Two-electron density-matrix bounds for PH⁻ at 2.9 Å, (7e, 5o)

The bond is stretched from 1.46 to 2.9 Å. H is the Coulomb Hamiltonian of 7 electrons in the 5 natural orbitals of a ²B₁ CASSCF/cc-pVTZ solution, with 5 inner orbitals (3 a₁, 1 b₁, 1 b₂) kept full. This finite model is defined by its integrals in double precision, and its lower bounds say nothing about the continuum.

Orbitals (C2v labels; main atomic weights):
1 (b₂): P 3pπ
2 (a₁): P 3sσ
3 (a₁): σ; H 1s 60%, P 3p 38%
4 (b₁): P 3pπ
5 (a₁): σ*; P 3p 59%, H 1s 39%

The determinant Φ with occupations |22210⟩ and unpaired spins up lies at −341.1317 hartree. E is H's lowest doublet eigenvalue, in millihartree (mEh) from there, and −E will be called the correlation energy. How closely does each positivity condition bound E, and what does it forbid?

Energy bounds are rounded outwards (lower ones down, upper ones up). The gaps and percentages that follow come from the printed numbers, and are rounded up where marked ≤.

⟨H⟩ is linear in the one- and two-electron density matrices (the moments), so its minimum under conditions that every state obeys is a lower bound, here certified in interval arithmetic. The minimizing moments are called the optimum. With annihilators a, occupations n = a†a and their total N, ⟨B†B⟩ ≥ 0 for any linear combination B of monomials aa (D), a†a† (Q) or a†a (G). For aaa (T1), the three-electron terms cancel in ⟨B†B + BB†⟩ ≥ 0. With S_z = S = 1/2, the sum rules are ⟨X(N↑ − 4)⟩ = ⟨X(N↓ − 3)⟩ = ⟨XS₊⟩ = 0 for X = 1 or a†a. They fix 6 ↑↑, 12 ↑↓ and 3 ↓↓ electron pairs, and 0, 2 and 1 hole pairs. The 165 distinct moments fill blocks of these sizes.
operators | A₁ | A₂ | B₁ | B₂
D, Q, ΔS_z = 0 | 11 | 2 | 6 | 6
D, Q, ΔS_z = ±1 | 3 | 1 | 3 | 3
G, ΔS_z = 0 | 22 | 4 | 12 | 12
G, ΔS_z = ±1 | 11 | 2 | 6 | 6
T1, ΔS_z = ±1/2 | 15 | 9 | 13 | 13
T1, ΔS_z = ±3/2 | 1 | 3 | 3 | 3

H couples Φ by V = 149 mEh to a function with occupations |22012⟩ that lies Δ = 273 above it, so those two alone reach about Δ/2 − √(V² + Δ²/4) = −66. Full CI (10 ²B₁ functions) gives a state Ψ with the leading weights |22210⟩ 0.7900, |22012⟩ 0.1528, |22111⟩ 0.0559, |20212⟩ 0.0008, |02212⟩ 0.0004 and occupations 1.999, 1.998, 1.638, 1.000, 0.364. Ψ proves E ≤ −70.8141 and is numerically exact, so a lower bound's gap to that is its own slack.

In the ladder, Pauli caps each spin orbital at one electron. An eigenvalue is the least value of a condition's mean square over B with coefficients of norm 1, and the last column has those below −10⁻⁵ of the next two conditions, at each optimum.
conditions | E ≥ | gap | gap over −E | seconds | eigenvalues
D | −2254 | 2183.1859 | 3083% | 0.03 | Q −2.5, G −8.9
D+Pauli | −1173 | 1102.1859 | 1556% | 0.03 | Q −1.0, G −3.7
DQ | −72.063 | 1.2489 | 1.8% | 0.04 | G −0.013, T1 −0.014
DG | −93.0 | 22.1859 | 31% | 0.05 | Q −0.16, T1 −0.14
DQG | −70.8150 | 0.0009 | 0.0013% | 0.1 | T1 −0.00012
DQG+T1 | −70.8142 | 0.0001 | ≤ 0.00015% | 0.2 | –

D alone lets orbital 2 [P 3sσ] hold 3.27 electrons, and Pauli closes 50% of the D gap.

The D+Pauli optimum violates Q, for example on orbitals 2 [P 3sσ], 4 [P 3pπ] and 5 [σ*]. Take B₁ = a†₄↑a†₅↑ and B₂ = a†₂↑a†₄↑.
rounded mean of | Ψ | D+Pauli
B₁†B₁ = (1−n₄↑)(1−n₅↑) = 1 − n₄↑ − n₅↑ + n₄↑n₅↑ | 0.000 | 0.080
B₂†B₂ = (1−n₂↑)(1−n₄↑) = 1 − n₂↑ − n₄↑ + n₂↑n₄↑ | 0.000 | 0.067
B₁†B₂ = (1 − n₄↑)a†₂↑a₅↑ | 0.000 | −0.849
In the last column the cross term's size exceeds the Cauchy–Schwarz limit √(0.080×0.067) = 0.073. For B = B₁ + B₂, ⟨B†B⟩ = 0.080 + 0.067 − 2×0.849 = −1.551, against 0.000 in Ψ. In all, Q closes 99.9% of the D+Pauli gap. Imposing this 2×2 block alone gives E ≥ −1166, or 0.6% of the gain from Q. All of Q on these 3 orbitals gives E ≥ −1109, or 5.8% of that gain.

The DQ optimum violates G, for example on orbitals 2 [P 3sσ], 3 [σ], 4 [P 3pπ] and 5 [σ*]. Take B₁ = a†₅↑a₄↑, B₂ = a†₃↓a₄↓ and B₃ = a†₂↓a₄↓.
rounded mean of | Ψ | DQ
B₁†B₁ = n₄↑(1−n₅↑) = n₄↑ − n₄↑n₅↑ | 0.7994 | 0.7951
B₂†B₂ = (1−n₃↓)n₄↓ = n₄↓ − n₃↓n₄↓ | 0.0373 | 0.0489
B₃†B₃ = (1−n₂↓)n₄↓ = n₄↓ − n₂↓n₄↓ | 0.0001 | 0.0026
B₁†B₂ = a†₄↑a₅↑a†₃↓a₄↓ = a†₃↓a†₄↑a₅↑a₄↓ | 0.1715 | 0.1841
B₁†B₃ = a†₄↑a₅↑a†₂↓a₄↓ = a†₂↓a†₄↑a₅↑a₄↓ | −0.0071 | −0.0185
B₂†B₃ = −n₄↓a†₂↓a₃↓ | −0.0014 | 0.0055
For B = B₁ − 3B₂ + 4B₃, the last column gives ⟨B†B⟩ = 0.7951 + 9×0.0489 + 16×0.0026 − 6×0.1841 − 8×0.0185 − 24×0.0055 = −0.1078, against 0.0845 in Ψ. In all, G closes 99.9% of the DQ gap. Imposing this 3×3 block alone gives E ≥ −71.996, or 5.4% of the gain from G. All of G on these 4 orbitals gives E ≥ −71.060, or 80% of that gain.

The DG optimum violates Q, for example on orbitals 1 [P 3pπ], 3 [σ] and 5 [σ*]. Take B₁ = a†₃↓a†₅↑ and B₂ = a†₁↑a†₁↓.
rounded mean of | Ψ | DG
B₁†B₁ = (1−n₃↓)(1−n₅↑) = 1 − n₃↓ − n₅↑ + n₃↓n₅↑ | 0.009 | −0.011
B₂†B₂ = (1−n₁↑)(1−n₁↓) = 1 − n₁↑ − n₁↓ + n₁↑n₁↓ | 0.000 | −0.017
B₁†B₂ = a₅↑a₃↓a†₁↑a†₁↓ = a†₁↑a†₁↓a₅↑a₃↓ | −0.002 | −0.053
The last column's −0.017 for B₂ is already impossible, and the cross term makes it worse. For B = B₁ + B₂, ⟨B†B⟩ = −0.011 − 0.017 − 2×0.053 = −0.134, against 0.005 in Ψ. In all, Q closes 99.996% of the DG gap. Imposing this 2×2 block alone gives E ≥ −92.4, or 2.7% of the gain from Q. All of Q on these 3 orbitals gives E ≥ −80.37, or 57% of that gain.

The optima's moments, here and above, are uncertified. In this selection, n with no arrow counts both spins, and S is an orbital's spin.
rounded mean of | Ψ | DQG+T1 | DQG | DQ
n₁ | 1.999 | 1.999 | 1.999 | 1.996
n₂ | 1.998 | 1.998 | 1.998 | 1.995
n₃ | 1.638 | 1.638 | 1.638 | 1.635
n₄ | 1.000 | 1.000 | 1.001 | 1.008
n₅ | 0.364 | 0.364 | 0.364 | 0.366
a†₅↑a†₅↓a₃↓a₃↑ | −0.347 | −0.347 | −0.347 | −0.342
a†₅↑a†₅↓a₂↓a₂↑ | −0.025 | −0.025 | −0.025 | −0.041
a†₅↑a†₅↓a₁↓a₁↑ | −0.017 | −0.017 | −0.017 | −0.035
S₃·S₄ | −0.028 | −0.028 | −0.028 | −0.033
S₄·S₅ | −0.028 | −0.028 | −0.028 | −0.032

So −70.8142 ≤ E ≤ −70.8141.